Random isotopes in a harmonic plaquette square lattice: the zero-point energy

Atoms of mass 1 on the infinite plaquette square lattice (disjoint 2×2 plaquettes, joined by link bonds) have one displacement x each. A site has 2 plaquette bonds and 2 link bonds. A bond costs ½K(x_i − x_j)², with K = 2 (plaquette) and 1 (link). Independently, with probability 1/2, each atom has its mass multiplied by 1/4.
Bound the quantum ground-state energy per atom, e, with ħ = 1.

Bounds and ranges, including those in percent, are rounded outwards (lower ends down, upper ends up). Gaps and other percentages come from the printed bounds.

Let ξ = 1 or 4 be the factor on an atom's inverse mass, so that ξ_k = ⟨ξᵏ⟩ = 5/2, 17/2, 65/2, 257/2, 1025/2. With D the force-constant matrix in mass-weighted coordinates, e = ½ tr √D per atom. This is 1.16678 to 1.16683 if every ξ = 1, and 2.33356 to 2.33365 if every ξ = 4. It is jointly concave in the ξ's and, as a trace norm, jointly convex in their square roots. By Jensen's inequality, the uniform crystal with ξ = 5/2 gives e ≤ 1.8450, and that with ξ = 9/4 = ⟨√ξ⟩² gives e ≥ 1.7501. The latter is also the energy of two pure domains, up to rounding.

At most μ₀ = 1 mode per atom can have ω > 0. The moments μ_k = tr Dᵏ per atom are sums over closed walks on the atoms. Staying has the weight 6/m, and stepping along a bond −K/m. Using one atom j times brings a factor ξ_j:
μ₁ = 6ξ₁ = 15
μ₂ = 36ξ₂ + 10ξ₁² = 737/2
μ₃ = 216ξ₃ + 180ξ₁ξ₂ = 10845
μ₄ = 1296ξ₄ + 1440ξ₁ξ₃ + 754ξ₂² + 132ξ₁²ξ₂ + 50ξ₁⁴ = 2775825/8
μ₅ = 7776ξ₅ + 10800ξ₁ξ₄ + 11820ξ₂ξ₃ + 1980ξ₁²ξ₃ + 1980ξ₁ξ₂² + 1500ξ₁³ξ₂ = 46716075/4

Now 2e sums ω over the modes, and μ_k sums ω²ᵏ. By Hölder's inequality, e ≤ ½√(μ₀μ₁) ≤ 1.9365 and e ≥ ½√(μ₁³/μ₂) ≥ 1.5131. Polynomials that are nonnegative for ω ≥ 0 and have no odd power beyond ω, summed over the modes, do better:
(ω − 3)²(ω − 6)²(ω² + 18ω + 99) = ω⁶ − 108ω⁴ + 6075ω² − 26244ω + 32076 ≥ 0, so 52488e ≤ 32076μ₀ + 6075μ₁ − 108μ₂ + μ₃, or e ≤ 1.7957.
ω(ω − 4)²(ω − 6)²(31ω³ + 620ω² + 4444ω + 12000) = 31ω⁸ − 3368ω⁶ + 137968ω⁴ − 3200256ω² + 6912000ω ≥ 0, so 13824000e ≥ 3200256μ₁ − 137968μ₂ + 3368μ₃ − 31μ₄, or e ≥ 1.6588.

Such polynomials with n double roots need the moments up to μ_2n, and the best roots are Gauss nodes. The moments are exact, from an expansion in the fluctuations of ξ with the listed number of terms.
n | μ_2n/μ_(2n−1) | terms | e ≥ | e ≤ | gap/upper bound | seconds from n − 1 to n
2 | 32.0 | 220 | 1.672 | 1.787 | 6.4% | 0.003
3 | 34.9 | 1208 | 1.724 | 1.768 | 2.5% | 0.006
4 | 36.7 | 6124 | 1.7383 | 1.7620 | 1.3% | 0.02
5 | 37.9 | 29620 | 1.7454 | 1.7592 | 0.78% | 0.07
6 | 38.7 | 140232 | 1.7497 | 1.7580 | 0.47% | 0.4
8 | 39.9 | 3007764 | 1.7530 | 1.7570 | 0.23% | 14
In all, 1.7530 ≤ e ≤ 1.7570.

The random mixture lies 0.1% to 0.4% above two pure domains, so zero-point motion strictly favours demixing. At other probabilities, with n = 7 or the domains for the lower bound:
probability | μ₁ | μ₂ | e ≥ | e ≤ | excess over domains
0.1 | 7.8 | 106.9 | 1.2834 (domains) | 1.2869 | at most 0.27%
0.25 | 10.5 | 201.625 | 1.4584 (domains) | 1.4642 | at most 0.40%
0.75 | 19.5 | 546.625 | 2.0431 | 2.0476 | 0.05% to 0.29%
0.9 | 22.2 | 658.9 | 2.2168 (domains) | 2.2201 | at most 0.15%